Rydberg blockade on a 10-site patch of the kagome lattice, at detuning Δ = 1

10 atoms sit on a triangular grid of spacing 1 (dots are empty):
 .   1   2   3
   .   4   .
 5   6   7   8
   9   .  10
A radius of 1.9 blockades 21 pairs: 1–2, 1–4, 1–6, 2–3, 2–4, 2–7, 3–4, 3–8, 4–5, 4–6, 4–7, 4–8, 5–6, 5–9, 6–7, 6–9, 6–10, 7–8, 7–9, 7–10, 8–10. No such pair may be doubly excited. In units of half the Rabi frequency, H = −Σ σˣᵢ − Δk on the allowed configurations, where k counts excited atoms and Δ = 1. Bound the lowest energy E₀.

Bounds, including those on Hψ/ψ, ⟨k⟩ and the cliques' levels, are rounded outwards (lower ones down, upper ones up). Widths come from the printed bounds.

Keeping the blockade only inside the cliques {1,2,4}, {3}, {5,6,9}, {7,8,10} enlarges the space, which can only lower the energy. Each clique is then a superatom whose drive grows as √size, with lowest level −(1 + √(1 + 4×3))/2 > −2.303 and −(1 + √(1 + 4×1))/2 > −1.619, so E₀ ≥ −3×2.303 − 1.619 = −8.528.

Off-diagonal elements are ≤ 0, so E₀ ≥ min Hψ/ψ for any ψ > 0 (Barta). The N(k) configurations with k excitations leave at most F(k) atoms free to be excited. Take ψ = 0.86ᵏ. Then Hψ/ψ (last column) is lowest for an excited set that leaves the most free:
k | N | such a set | its free atoms | F | −k/0.86 − k − 0.86F ≥
0 | 1 | {} | {1…10} | 10 | −8.6
1 | 10 | {1} | {3,5,7,8,9,10} | 6 | −7.33
2 | 24 | {1,3} | {5,7,9,10} | 4 | −7.77
3 | 18 | {1,3,5} | {7,10} | 2 | −8.21
4 | 3 | {1,3,5,7} | {} | 0 | −8.66
So this ψ gives E₀ ≥ −8.66. From above, ψ = 1ᵏ weights the rows by N×1ᵏ ≈ 1, 10, 24, 18, 3. The unrounded weights give ⟨k⟩ ≥ 2.214, so E₀ ≤ −(1 + 2/1)⟨k⟩ ≤ −6.64.

Now let ψ be any function of k. Barta gives E₀ ≥ −8.03 if every ratio r(k) = ψ(k+1)/ψ(k) has F(k)r(k) ≤ 8.03 − k − k/r(k−1). Rounding each down:
  r(0) = 8.03/10 → 0.803
  r(1) = (8.03 − 1 − 1/0.803)/6 → 0.964
  r(2) = (8.03 − 2 − 2/0.964)/4 → 0.988
  r(3) = (8.03 − 3 − 3/0.988)/2 → 0.996
and finally 8.03 − 4 − 4/0.996 ≈ 0.014 ≥ 0. This is a tridiagonal eigenproblem with squared off-diagonals (k+1)F(k) = 10, 12, 12, 8. Rayleigh's upper bound replaces F(k) by its mean (k+1)N(k+1)/N(k), giving 10, 2²×24/10 ≈ 9.60, 3²×18/24 ≈ 6.75, 4²×3/18 ≈ 2.67.

Or each excited atom brings its own factor:
atoms | neighbours | factor | true occupation ≈
1 | 1: {2,4,6} | 1.17 | 0.65
3 | 3: {2,4,8} | 1.17 | 0.62
5 | 5: {4,6,9} | 0.87 | 0.44
9 | 9: {5,6,7} | 0.87 | 0.21
10 | 10: {6,7,8} | 0.87 | 0.46
2 | 2: {1,3,4,7} | 0.6 | 0.03
8 | 8: {3,4,7,10} | 0.6 | 0.03
6 | 6: {1,4,5,7,9,10} | 0.6 | 0.004
7 | 7: {2,4,6,8,9,10} | 0.87 | 0.15
4 | 4: {1,2,3,5,6,7,8} | 0.37 | 0.01
Of the 56 configurations, none is worse than the first of these three:
  {1,3,9,10} excited, none free: −4 − 2/1.17 − 2/0.87 ≥ −8.009
  {1,3,5,10} excited, none free: −4 − 2/1.17 − 2/0.87 ≥ −8.009
  {1,3,5,7} excited, none free: −4 − 2/1.17 − 2/0.87 ≥ −8.009
So E₀ ≥ −8.009, against −8.66 with one factor.

Barta's and Rayleigh's bounds, each optimized separately, with parameters counted after symmetry and widths relative to the 3.1698 that driving provably gains below −4:
  ψ(k), from the two tridiagonal eigenvalues (4 parameters): [−8.0257, −6.7242], 41%
  a factor per excited atom (10 parameters): [−8.0006, −7.1462], 27%
  × a function of k (13 parameters): [−7.5884, −7.1521], 14%
  × a factor per free atom (23 parameters): [−7.2598, −7.1680], 2.9%
  × pair factors at distance 2 in the blockade graph (40 parameters): [−7.1846, −7.1697], 0.47%
  eigenvector (all 56 configurations): [−7.1699, −7.1698]

Elsewhere ψ(k) gives [−2.09, −2.00] at Δ = −4, [−5.75, −4.90] at Δ = 0, [−10.94, −9.48] at Δ = 2 and [−80.40, −80.13] at Δ = 20. For large Δ the ends approach −4Δ − 8/Δ and −4Δ − 2.67/Δ.